A moment bootstrap for the attractive Hubbard model on the Lieb lattice at n = 1

Spin-½ electrons move on an infinite two-dimensional lattice with sites A, B and C in each cell. Each cell's bonds, with the far end's cell offset in brackets, are A–B, A–C, B–A(1,0), C–A(0,1). Coordination numbers are 4 for A, and 2 for B and C.

  H = −Σ_bonds t T_ij + Σ_sites (U/2) q_i²,

with T_ij = Σ_σ (c†_iσ c_jσ + h.c.) and q_i = n_i − 1. Here t = 1 and U = −2. There is n = 1 electron per site, and e is the ground-state energy per site. Which families of operators raise the lower bound on e most?

Bounds on e are rounded outwards (lower ones down, upper ones up). Gaps and percentages come from the rounded bounds.

For any operators O_a, the matrix ⟨O_a† O_b⟩ is positive semidefinite. The expectation values (moments) of a ground state averaged over the symmetries of H, particle–hole included, obey this. So the least energy of all symmetric moments that do, and that have the given density, is a lower bound, which a sum of squares certifies. Sites are named by position, so B10 is site B of cell (1,0). The equations of motion
  [c↑(A11), H] = −[c↑(B01) + c↑(C10) + c↑(B11) + c↑(C11)] − 2(n↓(A11) − ½) c↑(A11),
  [c↑(B00), H] = −[c↑(A00) + c↑(A10)] − 2(n↓(B00) − ½) c↑(B00)
suggest which O to try.

Positive density matrices on single bonds, kept throughout, give e ≥ −3.2132. At that optimum the amplitudes g = ⟨c†_i↑ c_j↑⟩ around site A have Σg² = 4 × 0.4914² ≈ 0.966, above Pauli's limit ⟨n↑⟩(1 − ⟨n↑⟩) = 0.500 × 0.500 ≈ 0.250. Operators are taken from windows: those of radius 0 to 4, counted in bonds, around the site B00 hold 1, 3, 9, 15 and 31 sites. Taking as O every c_i and c†_i in the largest window gives −2.2215. That optimum has Σg² = 4 × 0.241² ≈ 0.232. The site is empty, spin up, spin down or doubly occupied with probabilities 0.469, 0.031, 0.031 and 0.469, for which Cauchy–Schwarz allows 0.031(√0.469 + √0.469)² ≈ 0.058, so no state has these moments. Adding b_iσ = (2n_i,−σ − 1)c_iσ gives −1.9977. With windows of radius 0, 1, 2, 3 and 4 this bound is −3.2132, −2.5145, −2.0282, −2.0073 and −1.9977.

Upper bounds come from trial states. Uncorrelated sites, filled at random so as to minimize just the on-site terms, have energy −1. A BCS state (on-site pair amplitudes up to 0.31) gives e ≤ −1.8831. Separate strips holding 15/16 of the bonds, in matrix-product states of bond dimension 50, give e ≤ −1.7595. A gap is the distance from a lower bound to −1.8831, relative to the energy −1 + 1.8831 = 0.8831 gained over the uncorrelated sites.

Each round now tries every remaining family and keeps the best. One-site operators fill the window of radius 4, and the others that of radius 3, which has 14 bonds. Here a pair i, j is a bond; a triple i, j, k is any three connected sites; l is two bonds from i; S is the spin. Adjoints and all spin components are included. The 4-site ρ is the density matrix of the sites B01 C10 A11 B11. A ground state also has ⟨[H, O]⟩ = 0, which is tried for number-conserving O of low degree whose equation needs no new moments. Trials above a size limit were skipped. Each entry is the rise of the rounded lower bound, in percent of the distance 0.1146 from −1.9977 to the upper bound, and 0 stands for anything under 0.05.
family | new moments at first | round 1 | round 2 | round 3 | round 4 | round 5 | round 6
{n_i, n_i², S_i, c†_i c_j} | 209 | 0 | 0 | 0 | 0 | 0.1 | not tried
{c_i c_i, c_i c_j} | 71 | 0 | 0 | 0 | 0 | 1.6 | 0.1
q_i c_j | 104 | 7.4 | 4.2 | 0.9 | 0.9 | 24.9 | kept
S_i c_j | 128 | 11.6 | kept | kept | kept | kept | kept
c†_i c_j c_j | 104 | 7.3 | 2.5 | 1.0 | 1.2 | kept | kept
S_i S_j | 54 | 0 | 0 | 0 | 0 | 0 | 0
S_i b_j | 128 | 7.9 | 12.6 | kept | kept | kept | kept
c†_i c_j c_k | 863 | 3.0 | 9.6 | not tried | not tried | not tried | not tried
c†_i c_l | 141 | 0 | 0 | 0 | 0 | 0 | 1.2
c_i c_l | 78 | 0 | 0 | 0 | 0 | 0 | 0
S_i c_l | 223 | 6.5 | 7.4 | 1.6 | kept | kept | kept
S_i S_l | 102 | 0 | 0 | 0 | 0 | 0 | 0
4-site ρ | 244 | 1.0 | 1.3 | 0.6 | 0.7 | 2.1 | not tried
⟨[H, O]⟩ = 0 | 0 | 0 | 0 | 0 | 0 | 2.4 | 0.6
Once c†_i c_j c_j is in, the gain from q_i c_j grows from 0.9% to 24.9%. Once S_i c_j is in, the gain from c†_i c_j c_k grows from 3.0% to 9.6%. Most of what S_i c_l offered in round 2 is also supplied by S_i b_j.

In the ladder each row adds to those above it. The last columns are some uncertified means at one optimum. Sums and limits use their unrounded values.
added | moments | largest matrix | seconds for this solve alone | lower bound | gap | q_i² on A | q_i² on B and C | T_ij | S_i·S_j | Σg² | its Cauchy–Schwarz limit
bonds only | 8 | 4 | <0.1 | −3.2132 | 151% | 0.592 | 0.592 | 1.966 | −0.306 | 0.966 | 0.242
c_i | 17 | 31 | <0.1 | −2.2215 | 38% | 0.938 | 0.938 | 0.962 | −0.046 | 0.232 | 0.058
b_i | 54 | 62 | <0.1 | −1.9977 | 13% | 0.631 | 0.819 | 0.931 | −0.098 | 0.217 | 0.233
S_i c_j | 182 | 90 | 0.2 | −1.9844 | 11% | 0.609 | 0.806 | 0.933 | −0.061 | 0.218 | 0.238
S_i b_j | 403 | 118 | 0.5 | −1.9700 | 9.8% | 0.598 | 0.789 | 0.934 | −0.066 | 0.218 | 0.240
S_i c_l | 889 | 160 | 2 | −1.9682 | 9.6% | 0.595 | 0.789 | 0.933 | −0.066 | 0.218 | 0.241
c†_i c_j c_j | 1158 | 188 | 6 | −1.9668 | 9.5% | 0.599 | 0.787 | 0.932 | −0.065 | 0.217 | 0.240
q_i c_j | 1469 | 216 | 6 | −1.9383 | 6.3% | 0.611 | 0.758 | 0.922 | −0.067 | 0.213 | 0.238
c†_i c_l | 1593 | 216 | 7 | −1.9369 | 6.1% | 0.607 | 0.753 | 0.925 | −0.067 | 0.214 | 0.238
A spin with four neighbours has Σ_j S_i·S_j ≥ −1.5. In the row 'c_i', site A holds a spin with probability 0.062, which allows −0.093, yet the sum is −0.185. The later rows respect this to 0.01 at that site.

From the bound −1.9369 after round 6, leaving out c_i costs 0.0854; b_i costs 0.0404; c†_i c_j c_j costs 0.0303; q_i c_j costs 0.0299; S_i c_j costs 0.0032; c†_i c_l costs 0.0014; S_i c_l costs 0.0013; S_i b_j costs 0.0001.

The gap 0.0538 of the best bound splits among the terms of H by the difference of their uncertified means:
term | coefficient per site | mean in the bound | in the best trial state | part of the gap
q_i² on A | −1/3 | 0.607 | 0.531 | 0.025
q_i² on B and C | −2/3 | 0.753 | 0.696 | 0.038
T_ij | −4/3 | 0.925 | 0.932 | −0.009

Result: −1.9369 ≤ e ≤ −1.8831, a gap of 6.1%.